Does a sum of classical squares stay positive?

(a) On the line, with [x, p] = i, let H be the Weyl-ordered operator with the symbol h = (x²/2 + p² − 3)² + (1/4)x². Prove or refute the claim H ≥ 0, and enclose E₀, the infimum of ⟨H⟩.
(b) As in (a), with h = (2x² + p² − 3)² + (1/4)x².
(c) As in (a), with h = (4x² + p² − 3)² + (1/4)x².

Bounds are rounded outwards (lower ones down, upper ones up). Gaps and percentages come from the rounded numbers as printed.

(a) Expanded, h = x⁴/4 + x²p² + p⁴ − 11x²/4 − 6p² + 9. Weyl ordering turns x²p² into px²p − 1/2. So H = p⁴ + px²p − 6p² + (1/4)x⁴ − (11/4)x² + 17/2.

H is real, so take ψ real. Products are reduced by parts: ∫fψψ′ = −½∫f′ψ², ∫fψ′ψ″ = −½∫f′ψ′² and ∫fψψ″ = ∫(½f″ψ² − fψ′²).

The squares
  ‖ψ″ − (1/2)x²ψ + 3ψ‖² = ⟨p⁴ + px²p − 6p² + (1/4)x⁴ − 3x² + 8⟩
  (1/4)‖xψ‖² = ⟨(1/4)x²⟩
add up to ⟨H − 1/2⟩, so E₀ ≥ 1/2 = 0.5.

The state e^(−x²) has ⟨p⁴⟩ = 3, ⟨px²p⟩ = 3/4, ⟨p²⟩ = 1, ⟨x⁴⟩ = 3/16 and ⟨x²⟩ = 1/4, so E₀ ≤ 3 + 3/4 − 6 + 3/64 − 11/16 + 17/2 = 359/64 < 5.6094.

The state (1 − 11x²/8)e^(−3x²/8) has ⟨p⁴⟩ = 3235/576, ⟨px²p⟩ = 1211/324, ⟨p²⟩ = 1255/648, ⟨x⁴⟩ = 12236/729 and ⟨x²⟩ = 778/243, so E₀ ≤ 3235/576 + 1211/324 − 1255/108 + 3059/729 − 4279/486 + 17/2 = 75827/46656 < 1.6253.

So 0.5000 ≤ E₀ ≤ 1.6253, a gap of 69% of |E₀|. Numerically (uncertified) E₀ ≈ 1.62429. On the same scale the lower bound misses it by 69%, and the upper bounds 5.6094 and 1.6253 by 245% and 0.062%. The claim holds here. It can fail: the symbol x²p² gives px²p − 1/2, whose infimum is −1/4.

(b) Expanded, h = 4x⁴ + 4x²p² + p⁴ − 47x²/4 − 6p² + 9. So H = p⁴ + 4px²p − 6p² + 4x⁴ − (47/4)x² + 7.

The squares
  ‖ψ″ − 2x²ψ + 3ψ‖² = ⟨p⁴ + 4px²p − 6p² + 4x⁴ − 12x² + 5⟩
  (1/4)‖xψ‖² = ⟨(1/4)x²⟩
add up to ⟨H − 2⟩, so E₀ ≥ 2.

Mixing xψ′ into the squares does better:
  ‖ψ″ + (8/5)x²ψ + (38/15)xψ′ + (26/15)ψ‖² = ⟨p⁴ + (724/225)px²p − 6p² + (64/25)x⁴ − (496/75)x² + 136/75⟩
  (36/25)‖x²ψ + (157/216)xψ′ − (151/216)ψ‖² = ⟨(24649/32400)px²p + (36/25)x⁴ − (773/150)x² + 11627/8100⟩
  (139/6480)‖xψ′ + (47/139)ψ‖² = ⟨(139/6480)px²p − 1081/225180⟩
  (1/60)‖xψ‖² = ⟨(1/60)x²⟩
These add up to ⟨H − 23494/6255⟩, so E₀ ≥ 23494/6255 > 3.756.

The state e^(−x²) has ⟨p⁴⟩ = 3, ⟨px²p⟩ = 3/4, ⟨p²⟩ = 1, ⟨x⁴⟩ = 3/16 and ⟨x²⟩ = 1/4, so E₀ ≤ 3 + 3 − 6 + 3/4 − 47/16 + 7 = 77/16 < 4.813.

So 3.756 ≤ E₀ ≤ 4.813, a gap of 28% of |E₀|. Numerically (uncertified) E₀ ≈ 3.8083. On the same scale the lower bounds 2.000 and 3.756 miss it by 47% and 1.4%, and the upper by 26%. The claim holds here.

(c) Expanded, h = 16x⁴ + 8x²p² + p⁴ − 95x²/4 − 6p² + 9. So H = p⁴ + 8px²p − 6p² + 16x⁴ − (95/4)x² + 5.

The squares
  ‖ψ″ − 4x²ψ + 3ψ‖² = ⟨p⁴ + 8px²p − 6p² + 16x⁴ − 24x² + 1⟩
  (1/4)‖xψ‖² = ⟨(1/4)x²⟩
add up to ⟨H − 4⟩, so E₀ ≥ 4.

Mixing xψ′ into the squares does better:
  ‖ψ″ + (2/3)x²ψ + (7/3)xψ′ + 2ψ‖² = ⟨p⁴ + (37/9)px²p − (19/3)p² + (4/9)x⁴ − 2x² + 2/3⟩
  (140/9)‖x²ψ + (1/2)xψ′‖² = ⟨(35/9)px²p + (140/9)x⁴ − (70/3)x²⟩
  (1/3)‖ψ′ + 2xψ‖² = ⟨(1/3)p² + (4/3)x² − 2/3⟩
  (1/4)‖xψ‖² = ⟨(1/4)x²⟩
These add up to ⟨H − 5⟩, so E₀ ≥ 5.

The state e^(−x²) has ⟨p⁴⟩ = 3, ⟨px²p⟩ = 3/4, ⟨p²⟩ = 1, ⟨x⁴⟩ = 3/16 and ⟨x²⟩ = 1/4, so E₀ ≤ 3 + 6 − 6 + 3 − 95/16 + 5 = 81/16 = 5.0625.

So 5.0000 ≤ E₀ ≤ 5.0625, a gap of 1.2% of |E₀|. Numerically (uncertified) E₀ ≈ 5.06234. On the same scale the lower bounds 4.0000 and 5.0000 miss it by 21% and 1.2%, and the upper by 0.0032%. The claim holds here.